A moment hierarchy for spins 3/2 on a 10-site fragment of the face-centred cubic lattice

All 10 sites have spin s = 3/2. H = Σ J Sᵢ·Sⱼ over 15 bonds:
J = 1 on 1–2, 2–3, 2–5, 2–6, 3–5, 3–6, 4–7, 5–6, 5–8, 7–8, 7–9, 7–10, 8–9, 8–10, 9–10
It has 1,048,576 states and 8 site symmetries. Enclose its ground-state energy E₀.

Bounds are rounded outwards (lower ones down, upper ones up). Gaps and percentages come from the printed bounds.

Luttinger–Tisza. As a matrix, J + diag(μ) ⪰ 0 for μ = 1 on {1,3,4,6,9,10} and 2 on {2,5,7,8}. Then H + ½Σ μSᵢ² is a sum of squares, and E₀ ≥ −½Σ μ s(s+1) = −½(6×1×3.75 + 4×2×3.75) ≥ −26.250. With s² instead, unentangled states have ⟨H⟩ ≥ −15.750.

Or split H into solvable pieces and their symmetry images, and add up the minima. S(A) sums the spins on the sites A:
  0.5 S(2,3,5,6)² ≥ 0; likewise S(7,8,9,10)²
  S₁·S₂ ≥ −(3/2)×(3/2 + 1) = −3.75; likewise S₄·S₇
  S₅·S₈ ≥ −(3/2)×(3/2 + 1) = −3.75
Subtract the squares' s(s+1) terms, 4×3.75 = 15. So E₀ ≥ −2×3.75 − 3.75 − 15 = −26.25.

From above, couple spins of sizes a and b to c (a ⊗ b → c), step by step. In a coupled state Sᵢ acts as gᵢS(A) (projection theorem), with g = 1 at first. Joining A to B adds the energy K times the product S(A)·S(B), where K = Σ J gᵢgⱼ over the bonds between them:
  Align S(1,5) to 3: g = 1/2.
  Align S(4,8) to 3: g = 1/2.
  S₉ with S₁₀, 3/2 ⊗ 3/2 → 0: product (0 − 3.75 − 3.75)/2 = −3.75, K = 1, energy −3.75.
  S(1,5) with S₂, 3 ⊗ 3/2 → 3/2: product (3.75 − 12 − 3.75)/2 = −6, K = 2×1×(1/2) = 1, energy −6; g scales by (12 − 6)/3.75 = 8/5 and −3/5.
  S(1,2,5) with S₇, 3/2 ⊗ 3/2 → 3: product (12 − 3.75 − 3.75)/2 = 2.25, K = 0, energy 0; g scales by 1/2 and 1/2.
  S₃ with S₆, 3/2 ⊗ 3/2 → 0: product (0 − 3.75 − 3.75)/2 = −3.75, K = 1, energy −3.75.
  S(1,2,5,7) with S(4,8), 3 ⊗ 3 → 0: product (0 − 12 − 12)/2 = −12, K = 1×(2/5)×(1/2) + 2×1×(1/2)×(1/2) = 0.7, energy −8.4.
So E₀ ≤ −2×3.75 − 6 − 8.4 = −21.9, with S = 0.

Matrix-product states of spin 0 keeping 10 and 12 multiplets (0.6 s) certify E₀ ≤ −22.255 and −22.2570. From below, minimize ⟨H⟩ over moments that obey ⟨O†O⟩ ≥ 0 for O in a growing span of operators, and two commutator conditions that any ground state meets. Quadratics are Sᵢ·Sⱼ, Sᵢ×Sⱼ and the symmetric traceless tensors SᵢᵃSⱼᵇ (also with i = j). Gaps are relative to the best trial energy, −22.2570:
  the identity and the 10 spins, which is Luttinger–Tisza with the best μ (17 moments, <0.1 s): E₀ ≥ −26.250, gap 18%
  + quadratics on the 15 bonds (129 moments, <0.1 s): E₀ ≥ −22.583, gap 1.5%
  + quadratics on 27 pairs within distance 2 (231 moments, 0.1 s): E₀ ≥ −22.373, gap 0.52%
  + quadratics on all 45 pairs (290 moments, 0.2 s): E₀ ≥ −22.349, gap 0.41%
  + ⟨[H, Sᵢ·Sⱼ×Sₖ]⟩ = 0 (290 moments, 0.2 s): E₀ ≥ −22.331, gap 0.33%
  + ⟨[O†, [H, O]]⟩ ≥ 0 (290 moments, 0.7 s): E₀ ≥ −22.319, gap 0.28%
  + Sᵢ(Sⱼ·Sₖ) and Sᵢ·Sⱼ×Sₖ on connected sites (889 moments, 1 s): E₀ ≥ −22.2628, gap 0.026%
So −2.22628 ≤ E₀/10 ≤ −2.22570. Entanglement gains at least −15.75 + 22.257 = 6.507, and the enclosure's width, 0.0058, is 0.089% of that.

The quadratics gain 3.901 in reaching −22.349. That bound falls to −22.544 (5% of the gain lost) without Sᵢ·Sⱼ, falls to −25.192 (73% of the gain lost) without Sᵢ×Sⱼ and barely changes without the tensors.

Uncertified mean ⟨Sᵢ·Sⱼ⟩ in the last relaxation (trial state in brackets), for 24 of the 45 pairs:
  distance 1: −3.24 (−3.23) on 2 pairs like 1–2, 0.01 (0.00) on 4 pairs like 2–3, −2.59 (−2.65) on 2 pairs like 2–5, −0.07 (0.00) on 4 pairs like 3–5, −3.69 (−3.75) on 2 pairs like 3–6, −2.96 (−2.99) on 5–8
  distance 2: −0.01 (0.00) on 4 pairs like 1–3
  distance 3: −2.09 (−2.15) on 2 pairs like 1–8
  distance 4: 1.71 (1.74) on 2 pairs like 1–7
  distance 5: −2.19 (−2.23) on 1–4
The pieces' gap of 18% arises as the trial state's unrounded correlations give 0.5 S(2,3,5,6)² ≈ 1.1 against 0, S₁·S₂ ≈ −3.23 against −3.75 and S₅·S₈ ≈ −2.99 against −3.75.

With ⟨H⟩ at most the trial energy, quadratics and commutators certify that in any ground state ⟨Sᵢ·Sⱼ⟩, averaged over the 4 pairs like 2–3, is in [−0.95, 0.15], which leaves its sign open. Likewise S(S+1) ≤ 4.9, so the total spin is at most 1.